Ground-state bootstrap of an anharmonic well in a magnetic field

A spinless particle of unit mass and charge moves in ℝ², with ħ = 1, in a uniform field B = 2 across the plane. H = ½(p − A)² + V, with A = ½B(−y, x) and
  V = x² + 0.5x⁴ + 0.5y² + 0.5y⁴ + 0.5x + 0.5x³.
Bound the ground energy E₀ on both sides.

Bounds, including those on V and trial energies, are rounded outwards (lower ones down, upper ones up). Widths, growth factors and percentages come from the printed numbers, and keep two significant digits.

Expanded,
  H = 0.5p_x² + 0.5p_y² − xp_y + yp_x + 0.5x⁴ + 0.5y⁴ + 0.5x³ + 1.5x² + y² + 0.5x.
Means are averaged over the symmetry y → −y with complex conjugation. The equations of motion are
  i[H, x] = p_x + y
  i[H, y] = p_y − x
  i[H, p_x] = p_y − 2x³ − 1.5x² − 3x − 0.5
  i[H, p_y] = −p_x − 2y³ − 2y
and stationarity gives
  O = y: ⟨p_y⟩ − ⟨x⟩ = 0
  O = p_x: ⟨p_y⟩ − 2⟨x³⟩ − 1.5⟨x²⟩ − 3⟨x⟩ − 0.5 = 0
  O = xy: ⟨xp_y⟩ + ⟨yp_x⟩ − ⟨x²⟩ + ⟨y²⟩ = 0
  O = xp_x: ⟨p_x²⟩ + ⟨xp_y⟩ + ⟨yp_x⟩ − 2⟨x⁴⟩ − 1.5⟨x³⟩ − 3⟨x²⟩ − 0.5⟨x⟩ = 0
  O = yp_y: ⟨p_y²⟩ − ⟨xp_y⟩ − ⟨yp_x⟩ − 2⟨y⁴⟩ − 2⟨y²⟩ = 0
No operator lowers the ground energy, so ⟨O†[H, O]⟩ ≥ 0:
  O = x − iy: −⟨xp_y⟩ + ⟨yp_x⟩ + ⟨x²⟩ + ⟨y²⟩ + 1 ≥ 0
  O = p_x + ip_y: −⟨p_x²⟩ − ⟨p_y²⟩ + 2⟨x³p_y⟩ − 2⟨y³p_x⟩ + 1.5⟨x²p_y⟩ + 3⟨xp_y⟩ − 2⟨yp_x⟩ + 0.5⟨p_y⟩ + 3⟨x²⟩ + 3⟨y²⟩ + 1.5⟨x⟩ + 2.5 ≥ 0
  O = p_x − ip_y: ⟨p_x²⟩ + ⟨p_y²⟩ − 2⟨x³p_y⟩ + 2⟨y³p_x⟩ − 1.5⟨x²p_y⟩ − 3⟨xp_y⟩ + 2⟨yp_x⟩ − 0.5⟨p_y⟩ + 3⟨x²⟩ + 3⟨y²⟩ + 1.5⟨x⟩ + 2.5 ≥ 0
  O = p_x − ix: −⟨p_x²⟩ + ⟨xp_y⟩ − ⟨yp_x⟩ − 2⟨x⁴⟩ − 1.5⟨x³⟩ + ⟨x⟩ + 2 ≥ 0
  O = p_y − iy: −⟨p_y²⟩ + ⟨xp_y⟩ − ⟨yp_x⟩ − 2⟨y⁴⟩ + ⟨y²⟩ + 1.5 ≥ 0

The lowest Landau level and V ≥ −0.07, which a sum of squares proves, give E₀ ≥ 0.93. With mixed moments, H equals 1.53 + v†Gv, where the positive pivots of G's Gaussian elimination show that it is a sum of squares:
  v = (p_y, ip_x, y², x², iy, x, 1), G = [0.5, −0.294, 0, 0, −0.81, −0.5, 0; −0.294, 0.5, 0, −0.01, 0.5, 0.884, 0.163; 0, 0, 0.5, 0, 0, 0, −0.158; 0, −0.01, 0, 0.5, −0.001, 0.25, −0.106; −0.81, 0.5, 0, −0.001, 1.316, 0.853, 0.012; −0.5, 0.884, 0, 0.25, 0.853, 1.712, 0.24; 0, 0.163, −0.158, −0.106, 0.012, 0.24, 0.164], pivots ≈ 0.50, 0.33, 0.50, 0.50, 0.0021, 0.0041, 0.012
So E₀ ≥ 1.53.

By themselves, squares O†O with O above weight 2 add nothing, since their leading terms can't cancel. They count in the rows that impose both ⟨O†O⟩ ≥ 0 and ⟨O†[H, O]⟩ ≥ 0. The weights are 1 for x and y and 2 for each momentum. The table has the least and greatest ⟨H⟩ that the constraints allow, for all O up to a weight, from exactly checked semidefinite duals. The width between them is relative to E₀ − min V ≈ 1.76.

constraints | free moments | lower | upper | width | seconds
squares only | 16 | 1.54 | none | — | 0.02
both, weight 2 | 13 | 1.54 | 1.95 | 0.23 | 0.04
both, weight 3 | 27 | 1.68798 | 1.6981 | 0.0058 | 0.1
both, weight 4 | 43 | 1.6886119 | 1.688683 | 4.0×10⁻⁵ | 0.4
both, weight 5 | 70 | 1.68861437 | 1.68861445 | 4.5×10⁻⁸ | 2

A trial state with 46 oscillator states a mode gives E₀ ≤ 1.68861438. With constraints left out at weight 3, each bound's distance from the opposite end of the best interval, [1.68861437, 1.68861438], grows by the factor in brackets:

restriction | lower | upper
momenta appear in no product | 1.6835 (×8.1) | 1.95 (×28)
no O above weight 2 mixes variables | 1.6872 (×2.2) | 1.700 (×1.2)
⟨O†[H, O]⟩ ≥ 0 only to weight 2, stationarity kept | 1.54 (×230) | 1.95 (×28)
⟨O†O⟩ only to weight 2 | 1.54 (×230) | 1.95 (×28)

With ⟨H⟩ at most the trial state's energy, the constraints bound other means, beside uncertified values.

mean of | certified at weight 3 | an optimum with squares only
L = xp_y − yp_x | [0.0747, 0.0771] | 0.075
x² + y² | [0.5897, 0.5922] | 0.66
x | [−0.2722, −0.2694] | −0.27
x² − y² | [0.0470, 0.0505] | 0.030
(x² + y²)² | [0.6664, 0.6728] | 0.52

The trial states (x + iy)ᵐ exp(−(x² + y²)/4v) have energies
  m = 0: 0.25/v + 2.5v + 3v² ≤ 1.813 at v = 0.25
  m = 1: 0.5/v − 1 + 5v + 9v² ≤ 2.801 at v = 0.23
At B = 0, weight 3 and a trial state put the ground energy in [1.41380, 1.41481], so the diamagnetic shift is in [0.27380, 0.27482]. Keeping the zero-field state adds B²⟨x² + y²⟩/8 ≈ 0.3294, which is 20% above the shift's upper bound. In other fields, at weight 3:

B | E₀ | ⟨xp_y − yp_x⟩
1 | [1.485, 1.500] | [0.034, 0.045]
3 | [1.9899, 1.9970] | [0.111, 0.124]
4 | [2.3590, 2.3641] | [0.150, 0.163]